Frustrating spins 1/2 on a 13-site fragment of the face-centred cubic lattice

All 13 sites have spin s = 1/2. H = Σ J Sᵢ·Sⱼ over 20 bonds:
J = 4 on 1–9, 2–10, 3–5, 3–8, 4–6, 4–11, 9–12, 10–13
J = 3 on 1–3, 1–7, 2–4, 2–7, 7–12, 7–13
J = x on 3–9, 4–10, 5–8, 6–11, 7–9, 7–10
As x rises from 0, bound the first point x* at which the ground state's total spin changes.

Bounds are rounded outwards (lower ones down, upper ones up), and the intercepts and slopes of the states' lines are rounded up. Percentages come from the printed bounds.

Write H = A + xB. For x ≤ 0, Lieb–Mattis applies to the sublattices {1,2,5,6,8,11,12,13} and {3,4,7,9,10}, of spins 8×1/2 = 4 and 5×1/2 = 5/2, so S = 3/2. Let E be the lowest energy with S = 3/2, and F that of the other 6 sectors. Certified diagonalization (0.2 s) gives, at x = 0:
S | multiplets | energy ≥ | slope ⟨B⟩ ≤
1/2 | 429 | −20.579 | 1.072
3/2 | 572 | −20.834 | 1.119
5/2 | 429 | −16.891 | 1.135
7/2 | 208 | −11.313 | 1.129
9/2 | 65 | −4.608 | 1.370
The 2 sectors left out have energy ≥ 3.242.

Split B into solvable pieces, with S(…) summing spins:
  S₉·S(3,7) ≥ −(1/2)×(1 + 1) = −1; likewise S₁₀·S(4,7)
  S₅·S₈ ≥ −(1/2)×(1/2 + 1) = −0.75; likewise S₆·S₁₁
So B ≥ −2×1 − 2×0.75 = −3.5. By Weyl, F ≥ −20.579 − 3.5x while E's state at x = 0 gives E ≤ −20.833 + 1.119x, so x* ≥ 0.254/4.619 ≥ 0.0549.

E and F are concave, so they lie above their chords and below their states' lines ⟨A⟩ + x⟨B⟩. The spin holds while one of E's lines is under F's chords, and has changed once one of F's lines is under E's chords. A coarse scan first finds the spin changed at x = 4.5, so start there.
x = 4.5: E ≥ −19.284 with line −6.443 − 2.853x, and F ≥ −19.838 (S = 1/2) with line −9.161 − 2.372x.
  −20.833 + 1.119x minus F's chord is −0.254 at 0 and 4.0405 at 4.5, so x* ≥ 4.5×0.254/4.2945 ≥ 0.26.
  −9.161 − 2.372x minus E's chord is 11.673 at 0 and −0.551 at 4.5, so x* ≤ 4.5×11.673/12.224 ≤ 4.30.
x = 2: E ≥ −18.778 with line −20.604 + 0.914x, and F ≥ −18.611 (S = 1/2) with line −20.361 + 0.876x.
  [0, 2] is safe: at worst, where two of E's lines meet at 0.229/0.205, −19.582 < −19.480.
  −20.604 + 0.914x minus F's chord is −0.165 at 2 and 3.347 at 4.5, so x* ≥ 2 + 2.5×0.165/3.512 ≥ 2.11.
  −9.161 − 2.372x minus E's chord is 4.873 at 2 and −0.551 at 4.5, so x* ≤ 2 + 2.5×4.873/5.424 ≤ 4.25.
x = 3: E ≥ −17.947 with line −20.157 + 0.737x, and F ≥ −17.811 (S = 1/2) with line −19.95 + 0.714x.
  [2, 3] is safe: at worst, where two of E's lines meet at 0.447/0.177, −18.295 < −18.191.
  −20.157 + 0.737x minus F's chord is −0.135 at 3 and 2.9975 at 4.5, so x* ≥ 3 + 1.5×0.135/3.1325 ≥ 3.06.
  −9.161 − 2.372x minus E's chord is 1.67 at 3 and −0.551 at 4.5, so x* ≤ 3 + 1.5×1.67/2.221 ≤ 4.13.
x = 3.5: E ≥ −17.608 with line −19.765 + 0.617x, and F ≥ −17.824 (S = 1/2) with line −16.313 − 0.431x.
  −20.157 + 0.737x minus F's chord is −0.135 at 3 and 0.2465 at 3.5, so x* ≥ 3 + 0.5×0.135/0.3815 ≥ 3.17.
  −16.313 − 0.431x minus E's chord is 0.341 at 3 and −0.2135 at 3.5, so x* ≤ 3 + 0.5×0.341/0.5545 ≤ 3.31.
x = 3.25: E ≥ −17.7697 with line −19.9794 + 0.68x, and F ≥ −17.7294 (S = 1/2) with line −16.6677 − 0.3266x.
  [3, 3.25] is safe: at worst, at 3.25, −17.769 < −17.730.
  −19.9794 + 0.68x minus F's chord is −0.04 at 3.25 and 0.2246 at 3.5, so x* ≥ 3.25 + 0.25×0.04/0.2646 ≥ 3.2877.
  −16.6677 − 0.3266x minus E's chord is 0.04055 at 3.25 and −0.2028 at 3.5, so x* ≤ 3.25 + 0.25×0.04055/0.24335 ≤ 3.2917.

So 3.2877 ≤ x* ≤ 3.2917. The width is 0.12% of the lower end, and Weyl's bound reached 1.7% of that end. Classical spins start to cant near 1.71. Further diagonalization finds a ground state with S = 1/2 at x = 3.3, 4.5 and 6; S = 3/2 at x = 9, 15 and 30.